Ising tetrahedron of four spins with a mode that reaches one spin

With Pauli matrices X, Y, Z, and no cut-off on the quanta, whose energy is the unit,
H = h + a†a + gV(a + a†), g = 2,
h = 0.5(X₁ + X₂ + X₃ + X₄) − 0.25(Z₁Z₂ + Z₁Z₃ + Z₁Z₄ + Z₂Z₃ + Z₂Z₄ + Z₃Z₄),
V = X₄.
Enclose the lowest energy E.

Bounds are rounded outwards (lower ones down, upper ones up). Gaps come from the printed numbers.

h has the lowest level −2.307. With |A|² = A†A, dropping |a + gV|² leaves h − 4V² ≥ −6.308, where
V² = 1.
The bound ignores the commutators
C = [h, V] = −0.5i(Z₁Y₄ + Z₂Y₄ + Z₃Y₄),
D = [V, C] = Z₁Z₄ + Z₂Z₄ + Z₃Z₄,
C†C = 0.75 + 0.5(Z₁Z₂ + Z₁Z₃ + Z₂Z₃).

Eigenstates have ⟨[H, Va]⟩ = ⟨(C − V)a − gV²⟩ = 0. Adding cg times this and its adjoint turns the square into |a + g(1 − c)V − gcC|², and leaves h − g²[(1 + c²)V² − c(1 − c)D + c²C†C]. Its lowest level, a lower bound on E for any c, is at least −6.213 at c = 0.02, −6.182 at 0.03, −6.151 at 0.05, −6.248 at 0.1 and −6.551 at 0.15 (near the best of eleven values tried, 10 ms in all). For c = 0.05 the operator is
h − 4.01V² + 0.19D − 0.01C†C = −4.0175 + 0.5(X₁ + X₂ + X₃ + X₄) − 0.255(Z₁Z₂ + Z₁Z₃ + Z₂Z₃) − 0.06(Z₁Z₄ + Z₂Z₄ + Z₃Z₄).

The adiabatic bound works with the coordinate q = (a + a†)/2 instead. The zero-point energy of an oscillator of frequency κ gives a†a ≥ (1 − κ²)q² − (1 − κ)/2, and what is left can be minimized at each q. The lowest level of h + 4qV is concave in q, so it lies above its chords, and its slope is at most 4 in size. At q = −2.4, −2, …, 2.4 it is at least −10.733, −9.137, −7.542, −5.951, −4.37, −2.83, −2.308, −3.783, −5.356, −6.945, −8.538, −10.134, −11.732. With κ = 0.05 the worst piece is −2.144 − 3.995q + 0.9975q² − 0.475, at q ≈ 2.003, so E ≥ −6.620. A finer and wider grid gives −6.619 at κ = 0.05, and a coherent state at q = 2 gives E ≤ −6.133.

Ritz gives −3.742 with 1 quantum, −4.597 with 2, −5.513 with 4, −6.074 with 8 and −6.134993 with 16. From below, E ≥ x if every 16×16 pivot Fₙ = h + n − x − (n + 1)g²VFₙ₊₁⁻¹V is positive, where a completed square shows Fₙ ≥ n/2 for large n. With that and Ritz at 37 quanta, E is in [−6.1350039, −6.1350038] (60 ms). Relative to the shift from h's level (≈ 3.83) the gaps are 4.5% (square), 0.42% (commutator) and 13% (adiabatic).

uncertified means | h | D | C†C
lowest level at c = 0 | −2.31 | 1.45 | 1.47
at c = 0.05 | −2.20 | 0.39 | 1.28
Ritz state, with ⟨a†a⟩ ≈ 4.0 | −2.15 | 0.15 | 1.27

As g varies, with the lower bounds on the left:
g | square | commutator (c) | adiabatic (κ) | E | coherent state
0.5 | −2.558 | −2.528 (0.15) | −2.807 (0.55) | [−2.507, −2.506] | −2.490
1 | −3.308 | −3.217 (0.15) | −3.613 (0.25) | [−3.184, −3.183] | −3.172
1.5 | −4.558 | −4.425 (0.1) | −4.869 (0.1) | [−4.399, −4.398] | −4.395
2 | −6.308 | −6.151 (0.05) | −6.619 (0.05) | [−6.136, −6.135] | −6.133
3 | −11.308 | −11.135 (0.03) | −11.622 (0.05) | [−11.125, −11.124] | −11.124
4 | −18.308 | −18.144 (0.02) | −18.621 (0) | [−18.121, −18.120] | −18.120